A one-dimensional cluster ABC with contact forces

The real line holds one particle A of mass 5, one particle B of mass 1 and one particle C of mass 1. H = Σpᵢ²/2mᵢ + Σgᵢⱼδ(xᵢ − xⱼ) over three pairs (ħ = 1), where g(AB) = −2, g(AC) = −3 and g(BC) = −1. Is ABC stable, and where is the bottom E of its spectrum?

Decimal bounds, including those on the margin of stability, are rounded outwards (lower ones down, upper ones up). Percentages come from the printed bounds.

A pair of reduced mass μ has the cusp exp(−κ|x|), with κ = −μg: κ(AB) = 2 × 5/6 = 5/3, κ(AC) = 3 × 5/6 = 5/2 and κ(BC) = 1 × 1/2 = 1/2. So AB is bound at −½ × 5/3 × 2 = −5/3, AC is bound at −½ × 5/2 × 3 = −15/4 and BC is bound at −½ × 1/2 × 1 = −1/4.

Hall–Post: the internal kinetic energy is the sum of the pairs' relative ones with weights (mᵢ + mⱼ)/7, and each weight divides that pair's energy. That gives E ≥ −(5/3)/(6/7) − (15/4)/(6/7) − (1/4)/(2/7) = −259/36 ≥ −7.1945.

Barta: E is at least the least Hψ/ψ of any positive ψ. The product ψ of the three cusps cancels every δ, and decays in each gap at the rate a = Σκ of the pairs spanning it. With vᵢ = −∂ᵢ ln ψ/mᵢ, the three orderings up to reflection have
ordering | a | v | Hψ/ψ = −Σ½mv² | probability
ABC | 25/6, 3 | −5/6, 7/6, 3 | −125/72 − 49/72 − 9/2 = −83/12 | 13/56
ACB | 25/6, 13/6 | −5/6, 2, 13/6 | −125/72 − 2 − 169/72 = −73/12 | 9/28
BAC | 13/6, 3 | −13/6, −1/6, 3 | −169/72 − 5/72 − 9/2 = −83/12 | 25/56
The least value, in ABC and BAC, proves E ≥ −83/12 ≥ −6.9167. The probabilities go as 1/Πa, and averaging gives E ≤ −1117/168 ≤ −6.6488.

The v need not be a gradient. Squaring ∂ᵢ + mᵢvᵢ proves E ≥ −max Σ½mv² whenever the separation speeds of two neighbours, before and after their exchange, add up to at least −2g: 4 for AB, 6 for AC and 2 for BC. The optimum rounds to this, with v reversed and negated in mirror images.
ordering | v | Σ½mv²
ABC | −0.82, 1.17, 2.93 | 6.6579
ACB | −0.87, 2.06, 2.3 | 6.65905
BAC | −2.16, −0.15, 2.92 | 6.65225
In BAC, for instance, BA has 2.01 + 1.99 = 4 with ABC and AC has 3.07 + 2.93 = 6 with BCA. Hence E ≥ −6.65905.

For an upper bound, let the rate in a gap depend freely on the two groups that it separates: a = 4.2 for A–BC, 2.2 for B–AC and 3 for C–AB.
ordering | probability, rounded to sum to 1 | v | Σ½mv² | contacts Σga
ABC | 0.2340 | −0.84, 1.2, 3 | 6.984 | −8.4 − 3 = −11.4
ACB | 0.3192 | −0.84, 2, 2.2 | 6.184 | −12.6 − 2.2 = −14.8
BAC | 0.4468 | −2.2, −0.16, 3 | 6.984 | −4.4 − 9 = −13.4
The unrounded entries give E ≤ −6.6500, and sums of 3, 8 and 24 such functions give −6.6520, −6.6525 and −6.6528 (0.50 s).

Against E ≤ −6.6528, relative gaps are 8.1% for Hall–Post, 4.0% for Barta and 0.044% for the unrounded v, whose bound is −6.6557 (9 ms). Uncertified, the optimum's multipliers (and the trial state) give probability 0.455 (0.452) to BAC, 0.305 (0.312) to ACB and 0.240 (0.236) to ABC, while ⟨δ⟩ is 1.97 (1.97) for AB, 2.66 (2.66) for AC and 1.40 (1.39) for BC.

Thresholds are −15/4 for B + AC, −5/3 for C + AB and −1/4 for A + BC. So ABC is stable, by at least 2.9028 and at most 2.9057, against B + AC.